The head of the 3 ← 0 band of ⁸⁰Se³²S

For the ³Σ⁻ state of ⁸⁰Se³²S, with electron spin ignored, let ρ = r/(2.051 Å) > 0 be the scaled bond length and z = 1 − 1/ρ. At rotational quantum number J, in cm⁻¹,

H_J = 0.1755(−d²/dρ² + J(J + 1)/ρ²) + V, V = 435200z² − 518000z³ − 788000z⁴ − 2911000z⁵ + 43000000z⁶.

The constant B = 0.1755 belongs to the reduced mass 22.836 u. V was fitted to CCSD(T)/def2-TZVPP energies from 1.86 to 2.32 Å (rms error 3 cm⁻¹ about its unrounded minimum) and made to keep a single well outside that range; the rounded numbers define H_J.

Its eigenvalues are E(v, J), v = 0, 1, …. The R branch has lines R(J) = E(3, J + 1) − E(0, J). Find a J at which they stop rising and turn back, and prove it. All claims are about this model, not about experiment.

Bounds, including derived ones, are rounded outwards (lower ones down, upper ones up). Widths come from the rounded bounds, not all of which are printed.

An uncertified grid solution has rotational constants B₀ = 0.175131 and B₃ = 0.172866. With m = J + 1 the lines are then near 1633.66 + 0.347997m − 0.002265m², highest at J ≈ 75.8. The centrifugal term −4Dm³, with D = 0.1755²/435200 = 7.08×10⁻⁸, moves this to 74.7, and the grid's own lines peak at J = 74. A proof needs opposite signs for

R(74) − R(73) = E(3, 75) − E(3, 74) − E(0, 74) + E(0, 73),
R(75) − R(74) = E(3, 76) − E(3, 75) − E(0, 75) + E(0, 74).

Upper bounds alone decide neither. Sharp lower bounds up to v = 3 need a rough one on v = 4. Sturm's theorem gives V ≥ 350000(z − 0.0016)² − 5 on z < 1. This Kratzer potential has the exact levels 350000·0.9984²·(1 − g/n²) − 5, with g = 350000/0.1755 = 1994301.99 and n = v + ½ + √(g + (J + ½)²). Hence E(4, 73) ≥ 3141.4 (n = 1418.608993), E(4, 74) ≥ 3166.9 (n = 1418.661322), E(4, 75) ≥ 3192.7 (n = 1418.714356) and E(4, 76) ≥ 3218.9 (n = 1418.768095).

At J = 75, the 4 functions ρ^(1551.3 + k) exp(−1540ρ), k = 0, 1, 2, 3, have Ritz values θ = 1271.7220, 1816.2099, 2356.6312, 2893.1516, rounded up. The residuals (H − θᵢ)φᵢ of the Ritz vectors have the Gram matrix

G ≈ [4.46450, −32.3573, 4.66891, 4.62222; −32.3573, 237.973, −74.2601, 5.87563; 4.66891, −74.2601, 591.383, −170.305; 4.62222, 5.87563, −170.305, 1169.76].

The distances to 3192.7 are d = 1920.98, 1376.49, 836.069, 299.548. Lehmann's lower bounds are the eigenvalues of the matrix form of Temple's formula,

θᵢδᵢⱼ − Gᵢⱼ/√(dᵢdⱼ) ≈ [1271.7197, 0.0199, −0.0037, −0.0061; 0.0199, 1816.0370, 0.0692, −0.0092; −0.0037, 0.0692, 2355.9238, 0.3403; −0.0061, −0.0092, 0.3403, 2889.2465],

namely E(0, 75) ≥ 1271.7196, E(1, 75) ≥ 1816.0369, E(2, 75) ≥ 2355.9236 and E(3, 75) ≥ 2889.2467.

The table's first two rows take their upper bounds from ρ^1551.3 to ρ^1554.3, times exp(−1540ρ), and each later row adds one power at either end. Widths of enclosures are relative to 2B = 0.351, the spacing of lines near the band's origin. Bounds that are not printed are kept to 7 decimals. Lehmann's times leave out optimizing the Kratzer potential and the exponents.

lower bounds | width of E(0, 75) | width of E(3, 75) | R(74) − R(73) | R(75) − R(74) | time
Kratzer | 10400% | 53600% | [−225, 225] | [−225, 225] | 300 ms
Lehmann, 4 functions | 0.68% | 1110% | [−4.0, 4.0] | [−4.0, 4.0] | 20 ms
Lehmann, 6 functions | 0.0021% | 1070% | [−3.8, 3.8] | [−3.8, 3.8] | 30 ms
Lehmann, 8 functions | 2.8×10⁻⁵% | 1.2% | [−0.0002, 0.0082] | [−0.0049, 0.0035] | 30 ms
Lehmann, 10 functions | 2.8×10⁻⁵% | 0.042% | [0.00387, 0.00417] | [−0.00087, −0.00055] | 40 ms
Lehmann, 12 functions | 2.8×10⁻⁵% | 0.00037% | [0.0040225, 0.0040253] | [−0.0007075, −0.0007046] | 50 ms

Both signs are first decided with 10 functions. The last row gives

J | E(0, J) | E(3, J + 1) | R(J)
73 | [1219.7659386, 1219.7659387] | [2866.6245118, 2866.6245131] | [1646.8585731, 1646.8585745]
74 | [1245.5701787, 1245.5701788] | [2892.4327758, 2892.4327771] | [1646.8625970, 1646.8625984]
75 | [1271.7199460, 1271.7199461] | [2918.5818370, 2918.5818384] | [1646.8618909, 1646.8618924]

So the R branch of ⁸⁰Se³²S turns back at J = 74, about 13.2 cm⁻¹ above the band's origin. The rigid estimate 75.8 is 2 lines too late, and the corrected one, 74.7, is 1 line too late.

Gaps and ratios use the printed bounds unless stated. Intermediate decimals and uncertified values are each rounded from full precision.